Sharing the kinetic energy among the terms of the potential −1/r − 1/√r

In the continuum in three dimensions, H = −∇² + V(r) (ħ = 1, mass ½), with V(r) = −1/r − 1/√r. Bound the lowest level E for ℓ = 0, ℓ = 1 and ℓ = 3 by splitting H into two one-term problems. Errors, in brackets, are relative to the binding energy.

Bounds are rounded outwards (lower ones down, upper ones up), and the scaled levels ε are rounded down. Errors come from the printed numbers.

Give each term a share x of T = −∇². The lowest level of a sum is at least the sum of the lowest levels, which by scaling are ε/x for −1/r and ε/x^(1/3) for −1/√r. Each ε is the level for coefficients of unit size. It depends on λ, where the centrifugal term is (λ² − ¼)/r². For −1/r, ε = −1/(1 + 2λ)². Validated node counts bound ε from below in the other cases. The best shares make ⟨T⟩ equal in the pieces' own ground states. Next, λ²/r² can have its own shares y, so that a piece's kinetic part is proportional to x(−d²/dr² − 1/(4r²)) + yλ²/r², and its own λ is λ√(y/x). The best y make the pieces agree on ⟨1/r²⟩ too. Moments are uncertified, as is a piece's slack, which is its energy in the true state minus its lowest level. Errors are measured from the middle of the true level's interval.

For ℓ = 0, λ = 0.5, and the true level has −1.0035827 < E < −1.0035826, ⟨T⟩ ≈ 0.590 and ⟨1/r²⟩ ≈ 1.13. With ε = −0.25 and −0.438042, equal shares give −0.5000 − 0.5519, or E ≥ −1.052 (4.8%), and ⟨T⟩ ≈ 1.00 and 0.368. Shares 0.65 and 0.35 give −0.38462 − 0.62157, or E ≥ −1.0062 (0.26%), with ⟨T⟩ ≈ 0.592 and 0.592, and ⟨1/r²⟩ ≈ 1.18 and 1.05. With both kinds of share:
term | x | y | own λ | ε | level | ⟨1/r²⟩ | share of slack
−1/r | 0.6 | 0.704 | 0.54160 | −0.230429 | −0.384048 | 1.13 | 40%
−1/√r | 0.4 | 0.296 | 0.43012 | −0.457117 | −0.620403 | 1.14 | 60%
This sums to E ≥ −1.00446 (0.087%), so y removes 66% of the error. The radial function exp(−½r/b) has ⟨H⟩ ≈ 0.25/b² − 0.5/b − 0.66467/√b. At b = 0.651 that is 0.58990 − 0.76805 − 0.82379, so E ≤ −1.0019 (0.17%). The radial function exp(−½(r/b)^1.1) has ⟨H⟩ ≈ 0.35293147/b² − 0.59303754/b − 0.7271015/√b. At b = 0.773 that is 0.5906516 − 0.7671896 − 0.8269996, so E ≤ −1.003537 (0.0045%).

For ℓ = 1, λ = 1.5, and the true level has −0.4854450 < E < −0.4854449, ⟨T⟩ ≈ 0.244 and ⟨1/r²⟩ ≈ 0.0790. With ε = −0.0625 and −0.286611, equal shares give −0.125000 − 0.361107, or E ≥ −0.48611 (0.14%), and ⟨T⟩ ≈ 0.250 and 0.241. Shares 0.506 and 0.494 give −0.123518 − 0.362563, or E ≥ −0.48609 (0.13%), with ⟨T⟩ ≈ 0.244 and 0.245, and ⟨1/r²⟩ ≈ 0.0814 and 0.0769. With both kinds of share:
term | x | y | own λ | ε | level | ⟨1/r²⟩
−1/r | 0.43 | 0.534 | 1.6716 | −0.0530137 | −0.1232877 | 0.0790
−1/√r | 0.57 | 0.466 | 1.3563 | −0.300338 | −0.3622308 | 0.0790
This sums to E ≥ −0.485519 (0.015%), so y removes 89% of the error. The radial function r exp(−½(r/b)^1.1) has ⟨H⟩ ≈ 0.3917617/b² − 0.31264334/b − 0.5433464/√b. At b = 1.27 that is 0.2428927 − 0.2461759 − 0.4821420, so E ≤ −0.485425 (0.0041%).

For ℓ = 3, λ = 3.5, and the true level has −0.25673151 < E < −0.25673150, ⟨T⟩ ≈ 0.114 and ⟨1/r²⟩ ≈ 0.00797. With ε = −0.015625 and −0.184006, equal shares give −0.03125 − 0.23183, or E ≥ −0.2631 (2.5%), and ⟨T⟩ ≈ 0.0625 and 0.155. Shares 0.371 and 0.629 give −0.042116 − 0.214758, or E ≥ −0.25688 (0.058%), with ⟨T⟩ ≈ 0.114 and 0.114, and ⟨1/r²⟩ ≈ 0.00811 and 0.00790. With both kinds of share:
term | x | y | own λ | ε | level | ⟨1/r²⟩
−1/r | 0.29 | 0.384 | 4.0275 | −0.0121963 | −0.04205621 | 0.00795
−1/√r | 0.71 | 0.616 | 3.2601 | −0.191521 | −0.21468265 | 0.00797
This sums to E ≥ −0.2567389 (0.0029%), so y removes 95% of the error. The radial function r³ exp(−½(r/b)^1.1) has ⟨H⟩ ≈ 0.4392384/b² − 0.1655997/b − 0.4011694/√b. At b = 1.97 that is 0.1131795 − 0.0840608 − 0.2858214, so E ≤ −0.256702 (0.011%).